Finite-size gap criteria for a spin-2 chain with a deformed double valence bond

On an infinite chain with the spin-2 states |2⟩, |1⟩, |0⟩, |−1⟩, |−2⟩, Ω has amplitudes ⋯A(s₁)A(s₂)⋯, where
A(2) = [[0,0,6], [0,0,0], [0,0,0]]
A(1) = [[0,2,0], [0,0,−2], [0,0,0]]
A(0) = [[1,0,0], [0,−1,0], [0,0,1]]
A(−1) = [[0,0,0], [−1,0,0], [0,1,0]]
A(−2) = [[0,0,0], [0,0,0], [1,0,0]]
In H = Σhᵢ, each h projects 2 adjacent sites on the kernel of their density matrix in Ω. Bound the bulk gap Δ.

All bounds are rounded outwards (lower ones down, upper ones up). The percentage width comes from the printed bounds, as does the percentage after “at least”, which is rounded down.

The entries of A(s₁)A(s₂) give the 2-site states that occur in Ω:
(1,1): 6|2,−2⟩ − 2|1,−1⟩ + |0,0⟩
(1,2): 6|2,−1⟩ − 2|1,0⟩ + 2|0,1⟩
(1,3): 6|2,0⟩ − 4|1,1⟩ + 6|0,2⟩
(2,1): −2|1,−2⟩ + |0,−1⟩ − |−1,0⟩
(2,2): −2|1,−1⟩ + |0,0⟩ − 2|−1,1⟩
(2,3): −2|1,0⟩ + 2|0,1⟩ − 6|−1,2⟩
(3,1): |0,−2⟩ − |−1,−1⟩ + |−2,0⟩
(3,2): |0,−1⟩ − |−1,0⟩ + 2|−2,1⟩
(3,3): |0,0⟩ − 2|−1,1⟩ + 6|−2,2⟩
They span 9 of 25 dimensions. Products of length 2 span all 3×3 matrices and 3 sites have exactly 9 zero-energy states. So on any longer stretch those differ only by their end indices, and Ω is the infinite chain's only one. The range of h is the orthogonal complement, spanned by these orthogonal vectors (squared norms in brackets):
φ₁ = |2,2⟩ (1); φ₂ = |2,1⟩ (1); φ₃ = |1,2⟩ (1); φ₄ = |−1,−2⟩ (1); φ₅ = |−2,−1⟩ (1); φ₆ = |−2,−2⟩ (1)
φ₇ = |2,0⟩ − |0,2⟩ (2); φ₈ = |2,0⟩ + 3|1,1⟩ + |0,2⟩ (11)
φ₉ = |1,0⟩ + |0,1⟩ (2); φ₁₀ = 2|2,−1⟩ + 3|1,0⟩ − 3|0,1⟩ − 2|−1,2⟩ (26)
φ₁₁ = |2,−2⟩ + 3|1,−1⟩ − 3|−1,1⟩ − |−2,2⟩ (20); φ₁₂ = |2,−2⟩ − 3|1,−1⟩ − 12|0,0⟩ − 3|−1,1⟩ + |−2,2⟩ (164)
φ₁₃ = |0,−1⟩ + |−1,0⟩ (2); φ₁₄ = |1,−2⟩ + |0,−1⟩ − |−1,0⟩ − |−2,1⟩ (4)
φ₁₅ = |0,−2⟩ + |−1,−1⟩ (2); φ₁₆ = |0,−2⟩ − |−1,−1⟩ − 2|−2,0⟩ (6)

H² is H plus anticommutators, and only those of overlapping terms can be negative. Projectors obey {h₁,h₂} ≥ −c(h₁ + h₂), where c² is the largest eigenvalue x < 1 of h₁h₂. Its distinct blocks with such an x above 0, with the inner products of the unnormalized vectors:
φ₁|0⟩, φ₂|1⟩, φ₇|2⟩, φ₈|2⟩ against |0⟩φ₁, |1⟩φ₃, |2⟩φ₇, |2⟩φ₈: [[0,0,1,1], [0,0,0,3], [−1,0,−1,1], [1,3,−1,1]]; (484x − 81)(x − 1)³ = 0; x = 81/484
φ₁|−1⟩, φ₂|0⟩, φ₃|0⟩, φ₇|1⟩, φ₈|1⟩, φ₉|2⟩, φ₁₀|2⟩ against |−1⟩φ₁, |0⟩φ₂, |0⟩φ₃, |1⟩φ₇, |1⟩φ₈, |2⟩φ₉, |2⟩φ₁₀: [[0,0,0,0,0,0,2], [0,0,0,0,0,1,3], [0,0,0,1,1,0,0], [0,−1,0,0,0,1,−3], [0,1,0,0,9,1,−3], [0,0,1,−1,1,0,0], [−2,0,−3,−3,3,0,−4]]; (x − 1)⁴(81796x³ − 71564x² + 5968x − 81) = 0; x = 0.7834
On the 15 states connected to |2,2,−2⟩ h₁ and h₂ have ranks 9 and 9; x = 0.5720
On the 18 states connected to |2,1,−2⟩ h₁ and h₂ have ranks 10 and 10; x = 0.5897
On the 19 states connected to |2,0,−2⟩ h₁ and h₂ have ranks 10 and 10; x = 0.6492
On the 18 states connected to |2,−1,−2⟩ h₁ and h₂ have ranks 10 and 10; x = 0.6893
On the 15 states connected to |2,−2,−2⟩ h₁ and h₂ have ranks 9 and 9; x = 0.6129
φ₄|0⟩, φ₅|0⟩, φ₆|1⟩, φ₁₃|−2⟩, φ₁₄|−2⟩, φ₁₅|−1⟩, φ₁₆|−1⟩ against |0⟩φ₄, |0⟩φ₅, |1⟩φ₆, |−2⟩φ₁₃, |−2⟩φ₁₄, |−1⟩φ₁₅, |−1⟩φ₁₆: [[0,0,0,0,0,0,−2], [0,0,0,1,−1,0,0], [0,0,0,0,−1,0,0], [1,0,0,0,0,1,1], [1,0,1,0,−1,−1,−1], [0,1,0,0,0,1,−1], [0,1,0,−2,−2,−1,1]]; (x − 1)⁴(576x³ − 484x² + 68x − 1) = 0; x = 0.6672
φ₅|−1⟩, φ₆|0⟩, φ₁₅|−2⟩, φ₁₆|−2⟩ against |−1⟩φ₄, |0⟩φ₆, |−2⟩φ₁₅, |−2⟩φ₁₆: [[0,0,1,−1], [0,0,0,−2], [1,1,0,0], [−1,1,−2,−2]]; (9x − 1)(x − 1)³ = 0; x = 1/9
So c ≤ 0.886: H² ≥ (1 − 2c)H has coefficient −0.772 and fails.

Finite-size criteria. Let εₘ be the least nonzero level of m consecutive terms. Here ε₄ ≥ 0.1162, so for weights wⱼ the translates of (Σwⱼhⱼ)² sum to at least ε₄(Σwⱼ)²H/4, by Cauchy–Schwarz. That sum counts the products of terms n apart with weight qₙ = Σwⱼwⱼ₊ₙ. Compared with q₁H², it lacks only products of commuting terms, which are ≥ 0, and h² = h bounds its excess.
Knabe's flat weights: w = (1, 1, 1, 1), q = (4, 3, 2, 1), so 3H² + H ≥ (4²/4)·0.1162H, which is empty unless ε₄ > 1/4.
Gosset and Mozgunov's j(m + 1 − j): w = (2, 3, 3, 2), q = (26, 21, 12, 4), so 21H² + 5H ≥ (10²/4)·0.1162H, which is empty unless ε₄ > 1/5.

The transfer map E(X) = ΣA(s)XA(s)ᵀ is [[1,4,36], [1,1,4], [1,1,1]] on X₁₁,X₂₂,X₃₃, [[−1,−4], [−1,−1]] on X₁₂,X₂₃ (likewise transposed) and 1 on X₁₃ (likewise transposed). From (x + 3)²(x − 1)⁴(x³ − 3x² − 41x − 9) = 0 its top eigenvalue is λ = 8.160, with left eigenvector L = diag(1, 1.368, 5.792) and right R = diag(1, 0.2361, 0.1726). The next in modulus is −4.94, so the correlation length is 1.99.

Upper bound. Superpose, with phases zˣ = e^(ikx), the states in which site x has B in place of A, where B(2) = 0, B(1) = 2e₂₃, B(0) = 2e₁₁ + e₂₂, B(−1) = −e₂₁, B(−2) = 2e₃₁ in matrix units eᵢⱼ. A term of H feels only the copies with B under it, and each φ with N ≠ 0 contributes (from unrounded λ, L and R, here and below):
φ | N = ⟨φ|BA + zAB⟩ | tr(N†LNR)/‖φ‖²
φ₇ | −12e₁₃ | 12.431
φ₈ | (12+12z)e₁₃ | 4.5202 + 4.5202 cos k
φ₉ | (4+2z)e₁₂ − 2ze₂₃ | 2.8335 + 1.8890 cos k
φ₁₀ | (−12+6z)e₁₂ + (24+6z)e₂₃ | 7.1927 + 1.3078 cos k
φ₁₁ | 6ze₁₁ + 12e₂₂ + (−12−6z)e₃₃ | 13.125 + 7.2000 cos k
φ₁₂ | (−24−6z)e₁₁ + (12+12z)e₂₂ + (12−6z)e₃₃ | 5.3964 + 1.4452 cos k
φ₁₃ | (−2−z)e₂₁ + ze₃₂ | 4.1030 + 2.7353 cos k
φ₁₄ | (2−z)e₂₁ + (−4−z)e₃₂ | 7.5221 + 1.3677 cos k
φ₁₅ | ze₃₁ | 2.8961
φ₁₆ | (−4−z)e₃₁ | 16.411 + 7.7229 cos k
The sum 76.431 + 28.188 cos k, over λ²tr(LR) = 154.67, is the energy per site: 0.3119 at k = π. Less their component 0.722 along Ω, copies 0,1,2,3 sites apart overlap by 1.05, −0.399, 0.330, −0.202, and the Fourier sum of all overlaps is the squared norm per site, 3.535. So Δ ≤ 0.0883. The single mode Σₓe^(ikx)(Oₓ − ⟨O⟩)Ω with O = Sᶻ and k = π gives 0.0883. Optimizing B on 1, 2, 3 sites (36, 180, 900 parameters, 6 s) gives Δ ≤ 0.0872, 0.0792, 0.0786 at k = π.

The lower bounds from each length follow, but no length makes a finite-size criterion positive. A semidefinite program also finds a γ for which H² − γH splits into positive m-term pieces and positive distant products, so Δ ≥ γ.
m | largest matrix | εₘ ≥ | unknowns in the program | γ | seconds
2 | 19 | 0.1149 | 21 | fails (≈ −0.58) | 0.06
3 | 85 | 0.1295 | 768 | 0.0486 | 1
4 | 381 | 0.1162 | – | not run | 0.4

So 0.0486 ≤ Δ ≤ 0.0786, a width of 38% of the upper bound. The level ε₄ exceeds Δ by at least 47%.

Multiplying A(0) by t and rebuilding h gives these brackets, from γ on 3 terms and B on 2 sites:
t | correlation length | Δ
1/3 | 4.51 | 0 to 0.00860
1/2 | 3.78 | 0 to 0.0175
1 | 1.99 | 0.0486 to 0.0792
2 | 1.61 | 0.0465 to 0.0918
3 | 2.60 | 0 to 0.0441